Two-sided bounds on the three lowest ¹P° levels of Al¹¹⁺

Two electrons move in continuous space around a fixed nucleus of charge 13. In atomic units,
H = p₁²/2 + p₂²/2 − 13/r₁ − 13/r₂ + 1/r₁₂.
The ¹P° sector has L = 1, odd parity and symmetry in the positions of 1 and 2. Its continuum starts at E∞ = −84.5, the 1s energy of Al¹²⁺. Enclose its lowest levels E₁ ≤ E₂ ≤ E₃, relative to the binding energies Bₖ = E∞ − Eₖ.

Bounds and the final ranges are rounded outwards (lower ends down, upper ends up). Gaps, shortfalls and percentages in the text come from the printed numbers, unless stated otherwise.

Dropping the repulsion. Removing the positive term 1/r₁₂ lowers every level and leaves the hydrogenic energies −84.5/n₁² − 84.5/n₂², of which those with both particles above 1s lie in the continuum. So E₁ ≥ −105.63 (1s2p), E₂ ≥ −93.89 (1s3p), E₃ ≥ −89.79 (1s4p) and E₄ ≥ −87.88 (1s5p). These products are symmetrized. The radial functions begin 1s ∝ exp(−13r), 2p ∝ r exp(−6.5r), 3p ∝ r(1 − (13/6)r) exp(−(13/3)r), 4p ∝ r(1 − 3.25r + 2.11r²) exp(−3.25r) and 5p ∝ r(1 − 3.9r + 4.056r² − 1.17r³) exp(−2.6r).

Bazley's projection. Part of the repulsion can be put back: summed over the lowest j of these states, Cauchy–Schwarz gives 1/r₁₂ ≥ Σ |m⟩(D⁻¹)ₘₙ⟨n| with Dₘₙ = ⟨m|r₁₂|n⟩. For 1s2p, 1s3p, 1s4p and 1s5p,
D ≈ [0.393, −0.136, −0.0573, −0.0346; −0.136, 0.968, −0.288, −0.118; −0.0573, −0.288, 1.77, −0.490; −0.0346, −0.118, −0.490, 2.81],
D⁻¹ ≈ [2.73, 0.450, 0.185, 0.0848; 0.450, 1.18, 0.233, 0.0955; 0.185, 0.233, 0.643, 0.124; 0.0848, 0.0955, 0.124, 0.383],
whose diagonal keeps 81%, 80%, 78% and 73% of their mean repulsions 3.38, 1.47, 0.824 and 0.525. Adding such a matrix, unrounded, to the j energies and diagonalizing gives the bounds below, for some of the j tried. States left out keep their energies, and are named in brackets where they set a bound.
j | up to | E₁ ≥ | E₂ ≥ | E₃ ≥ | E₄ ≥
1 | 1s2p | −103.09 | −93.89 (1s3p) | −89.79 (1s4p) | −87.88 (1s5p)
2 | 1s3p | −102.97 | −92.79 | −89.79 (1s4p) | −87.88 (1s5p)
3 | 1s4p | −102.93 | −92.73 | −89.17 | −87.88 (1s5p)
4 | 1s5p | −102.92 | −92.71 | −89.14 | −87.49
5 | 1s6p | −102.91 | −92.70 | −89.12 | −87.47
14 | 1s15p | −102.89 | −92.69 | −89.11 | −87.45

Temple and Lehmann. Take the bound on E₄ as ρ = −87.45. No level lies between E₃ and ρ, so (H − E₃)(H + 87.45) ≥ 0. Any ψ with ⟨H⟩ < −87.45 and variance σ² then gives E₃ ≥ ⟨H⟩ − σ²/(−87.45 − ⟨H⟩). Temple's bound uses the third Rayleigh–Ritz function, and Lehmann's the function that maximizes the right-hand side, among
ψ = [w₂P(Ω) + w₁P(Ω − 2)] exp(−13r₁ − 3r₂) + w₂P(Ω − 2) exp(−15r₁ − 15r₂) + (1 ↔ 2),
where wⱼ = xⱼ + iyⱼ, and each P(n) is any polynomial of degree n in r₁, r₂, r₁₂ (absent for n < 0). For φ = w₂ exp(−13r₁ − 3r₂), with θᵢ the angle at particle i,
Hφ/φ ≈ −89 − 7/r₂ + 1/r₁₂,
[H, r₁₂]φ/φ ≈ −3/r₁₂ + 13 cos θ₁ + 3 cos θ₂ + w₁/(w₂r₁₂),
so a factor 1 + 0.5r₁₂ cancels φ's pole at r₁₂ = 0. The table gives the Ritz upper bound, that function's variance, the two lower bounds, and the gap from Lehmann to Ritz.
Ω | terms | Ritz | σ² | Temple | Lehmann | gap/B₃ | seconds
1 | 4 | −7.2 | 2720 | – | – | – | 0.01
2 | 12 | −88.989 | 0.351 | −89.22 | −89.20 | 0.047 | 0.02
3 | 28 | −88.9904 | 0.0938 | −89.052 | −89.037 | 0.010 | 0.04
4 | 55 | −88.9905 | 0.0119 | −88.9983 | −88.9957 | 0.0012 | 0.1
5 | 96 | −88.99058 | 0.00116 | −88.99134 | −88.99100 | 9.4e-5 | 0.3
6 | 154 | −88.990588 | 1.002e-4 | −88.990654 | −88.990620 | 7.1e-6 | 0.9
7 | 232 | −88.9905881 | 2.06e-5 | −88.990602 | −88.9905941 | 1.3e-6 | 2
Up to Ω = 1 the Ritz value exceeds −87.45, so no lower bound is given. Interval arithmetic certifies −88.9905941 ≤ E₃ ≤ −88.9905881, and the upper bound gives the scale B₃ ≈ 4.491.

A certificate of 10 terms:
ψ = (1 − 2.92r₂ + 1.59r₂² − 0.0959r₁r₂ + 0.0966r₁r₁₂ + 0.112r₂³ + 0.0475r₁r₂² − 0.0479r₁r₁₂²) w₂ exp(−13r₁ − 3r₂) + (−0.674r₂ + 0.894r₁₂) w₂ exp(−15r₁ − 15r₂) + (1 ↔ 2)
has ⟨H⟩ ≈ −88.9882 and σ² ≈ 0.0923. Subtracting 0.0923/1.5382 gives E₃ ≥ −89.049, which is 0.013 B₃ short of the upper bound. Refitting without each term in turn, with unrounded coefficients, multiplies the shortfall by 14, 9.9, 3.6, 1.1, 1.1, 1.2, 1.1, 1.1, 1.2, 3.1.

Where the slack in E₃ is. By quadrature, each range of the larger distance holds these shares of the Ritz function's probability and variance:
max(r₁, r₂) | probability at Ω = 5 | σ² at Ω = 2 | σ² at Ω = 5
below 0.04 | < 0.1% | 0.4% | 2.3%
0.04 to 0.3 | 3.0% | 93.3% | 71.8%
0.3 to 2 | 47.5% | 5.9% | 23.2%
2 to 5 | 49.5% | 0.4% | 2.7%
above 5 | < 0.1% | < 0.1% | < 0.1%

Level 2. The lower bound on E₃, rounded down, now serves as ρ = −89, with
ψ = [w₂P(Ω) + w₁P(Ω − 2)] exp(−13r₁ − 5.2r₂) + w₂P(Ω − 2) exp(−15r₁ − 15r₂) + (1 ↔ 2). Its first term has Hφ/φ ≈ −98.02 − 2.6/r₂ + 1/r₁₂.
Ω | terms | Ritz | σ² | Temple | Lehmann | gap/B₂ | seconds
1 | 4 | −90.98 | 33.4 | −108 | −103 | 1.5 | 0.01
2 | 12 | −92.39 | 4.68 | −93.8 | −92.68 | 0.036 | 0.03
3 | 28 | −92.472 | 0.459 | −92.61 | −92.494 | 0.0028 | 0.07
4 | 55 | −92.47589 | 0.0199 | −92.4817 | −92.4774 | 1.9e-4 | 0.2
5 | 96 | −92.475986 | 0.00114 | −92.47632 | −92.47612 | 1.7e-5 | 0.4
6 | 154 | −92.4759883 | 1.00e-4 | −92.476018 | −92.476003 | 1.8e-6 | 1
7 | 232 | −92.4759884 | 2.51e-5 | −92.4759957 | −92.4759917 | 4.1e-7 | 3
At Ω = 2, by the unrounded values, Lehmann gives up about 0.051 in ⟨H⟩ to cut σ² from 4.68 to 1.13. So −92.4759917 ≤ E₂ ≤ −92.4759884, and the upper bound gives the scale B₂ ≈ 7.976.

A certificate of 9 terms:
ψ = (1 − 1.26r₂ + 0.191r₁₂ − 0.158r₁r₂ + 0.17r₁r₁₂ − 0.297r₁₂² − 3.2r₂³ + 0.184r₂r₁₂²) w₂ exp(−13r₁ − 5.2r₂) + (0.368r₁₂) w₂ exp(−15r₁ − 15r₂) + (1 ↔ 2)
has ⟨H⟩ ≈ −92.4642 and σ² ≈ 0.211. Subtracting 0.211/3.4642 gives E₂ ≥ −92.526, which is 0.0063 B₂ short of the upper bound. Refitted without each term in turn, the shortfall grows by factors of 56, 11, 1.8, 1.1, 1.1, 1.6, 170, 1.3, 1.3.

Lehmann's bound on E₂ at Ω = 5, with other proved values of ρ, each rounded down, and its shortfall from the upper bound −92.4759884:
level that ρ bounds, and how | ρ | E₂ ≥ | shortfall/B₂
E₃, no repulsion | −89.79 | −92.47616 | 2.2e-5
E₃, Bazley, j = 14 | −89.11 | −92.47613 | 1.8e-5
E₃, as above | −89 | −92.47612 | 1.6e-5
Lehmann's method can also skip a level. Bazley gives E₄ ≥ −87.45, and if (H − E)(H + 87.45) is negative on a two-dimensional space, then two levels lie in between, so E₂ > E. At Ω = 5 that gives E₂ ≥ −92.47608, and cuts the shortfall from 1.6e-5 to 1.1e-5 B₂.

Level 1. The lower bound on E₂, rounded down, now serves as ρ = −92.48, with
ψ = [w₂P(Ω) + w₁P(Ω − 2)] exp(−13r₁ − 7.8r₂) + w₂P(Ω − 2) exp(−15r₁ − 15r₂) + (1 ↔ 2). Its first term has Hφ/φ ≈ −114.92 + 2.6/r₂ + 1/r₁₂.
Ω | terms | Ritz | σ² | Temple | Lehmann | gap/B₁ | seconds
0 | 1 | −100.7 | 71.0 | −109.4 | −109.4 | 0.49 | 0.01
1 | 4 | −102.29 | 8.06 | −103.12 | −102.67 | 0.021 | 0.01
2 | 12 | −102.399 | 0.542 | −102.454 | −102.418 | 0.0011 | 0.04
3 | 28 | −102.4016 | 0.0528 | −102.4070 | −102.4044 | 1.6e-4 | 0.08
4 | 55 | −102.401688 | 0.00643 | −102.40234 | −102.40205 | 2.0e-5 | 0.2
5 | 96 | −102.401692 | 8.98e-4 | −102.401783 | −102.401740 | 2.7e-6 | 0.6
6 | 154 | −102.4016927 | 1.50e-4 | −102.401708 | −102.4017002 | 4.2e-7 | 1
7 | 232 | −102.4016928 | 3.92e-5 | −102.4016968 | −102.4016946 | 1.0e-7 | 4
So −102.4016946 ≤ E₁ ≤ −102.4016928, and the upper bound gives the scale B₁ ≈ 17.90.

A certificate of 8 terms:
ψ = (1 + 2.4r₂ + 0.38r₁₂ − 0.86r₁r₂ + 0.9r₁r₁₂ − 0.38r₁₂² + 4.1r₂³) w₂ exp(−13r₁ − 7.8r₂) + (0.11) w₂ exp(−15r₁ − 15r₂) + (1 ↔ 2)
has ⟨H⟩ ≈ −102.3973 and σ² ≈ 0.288. Subtracting 0.288/9.9173 gives E₁ ≥ −102.427, which is 0.0014 B₁ short of the upper bound. Refitted without each term in turn, the shortfall grows by factors of 57, 18, 4.3, 1.8, 2.0, 2.5, 4.0, 1.5.

Uncertified moments of three trial functions for E₁, where a cusp is the mean logarithmic slope of ψ at contact:
function | Ritz, Ω = 2 | Lehmann, Ω = 2 | Ritz, Ω = 7
⟨r₁⟩ = ⟨r₂⟩ | 0.2666 | 0.2627 | 0.2672
⟨r₁₂⟩ | 0.4272 | 0.4195 | 0.4285
⟨1/r₁₂⟩ | 3.075 | 3.118 | 3.070
cusp in r₁ (Kato's value: −13) | −13.00 | −13.00 | −13.00

Larger spaces. Extra terms can go into a higher degree, or into tighter exponentials. With each ρ unchanged:
level | added to ψ | Ω | terms | Ritz | Lehmann | gap/Bₖ | seconds
E₁ | none | 9 | 460 | −102.40169282 | −102.40169304 | 1.2e-8 | 30
E₁ | w₂P(Ω − 3) exp(−45r₁ − 45r₂) | 9 | 544 | −102.401692824 | −102.401692835 | 6.1e-10 | 40
E₁ | w₂P(Ω − 3) exp(−45r₁ − 45r₂) + w₂P(Ω − 4) exp(−140r₁ − 140r₂) | 10 | 820 | −102.4016928240 | −102.4016928253 | 7.3e-11 | 100
E₂ | none | 9 | 460 | −92.47598841 | −92.47598883 | 5.3e-8 | 20
E₂ | w₂P(Ω − 3) exp(−45r₁ − 45r₂) | 9 | 544 | −92.475988418 | −92.475988438 | 2.5e-9 | 20
E₂ | w₂P(Ω − 3) exp(−45r₁ − 45r₂) + w₂P(Ω − 4) exp(−140r₁ − 140r₂) | 10 | 820 | −92.4759884182 | −92.4759884207 | 3.1e-10 | 70
E₃ | none | 9 | 460 | −88.99058812 | −88.99058886 | 1.6e-7 | 10
E₃ | w₂P(Ω − 3) exp(−45r₁ − 45r₂) | 9 | 544 | −88.990588123 | −88.990588163 | 8.9e-9 | 20
E₃ | w₂P(Ω − 3) exp(−45r₁ − 45r₂) + w₂P(Ω − 4) exp(−140r₁ − 140r₂) | 10 | 820 | −88.9905881231 | −88.9905881282 | 1.1e-9 | 50
Each level's first gap divided by its second is 20 for E₁, 21 for E₂ and 18 for E₃. The best bounds are −102.4016928253 ≤ E₁ ≤ −102.4016928240, −92.4759884207 ≤ E₂ ≤ −92.4759884182 and −88.9905881282 ≤ E₃ ≤ −88.9905881231.

Bazley's slack. At j = 14, with an eigenvector of about 0.999 1s2p − 0.047 1s3p − 0.015 1s4p − 0.0074 1s5p + …, the bound E₁ ≥ −102.89 falls short of the best upper bound by 0.027 B₁. By the unrounded bounds, adding the single state 2s2p recovers 0.11% of the shortfall, 2s3p 0.037%, 2p3s 0.0040%, 2p3d 1.0% and 3p3d 0.12%. Adding 3s3p recovers under 0.001%. These gains needn't add, and these states together recover 1.4%.

What follows. Far out, the outer electron feels −12/r, so B = 72/ν² defines an effective quantum number ν. One unit of energy is about 27.211 eV, and the approximate values come from the lower ends. The last 3 columns show how far each lower bound falls short of the best upper one, divided by that level's scale.
k | Bₖ | ≈ Bₖ in eV | ν | no repulsion | Bazley | Lehmann
1 | 17.9016928240 to 17.9016928253 | 487 | 2.0054 to 2.0055 | 0.18 | 0.027 | 7.3e-11
2 | 7.9759884182 to 7.9759884207 | 217 | 3.0045 to 3.0046 | 0.18 | 0.027 | 3.1e-10
3 | 4.4905881231 to 4.4905881282 | 122 | 4.0041 to 4.0042 | 0.18 | 0.027 | 1.1e-9
A separate calculation by the same method puts the ¹S ground state between −161.0320030261 and −161.0320030260, so in this nonrelativistic model E₁ lies 58.6303102007 to 58.6303102021 above it, or about 1595 eV.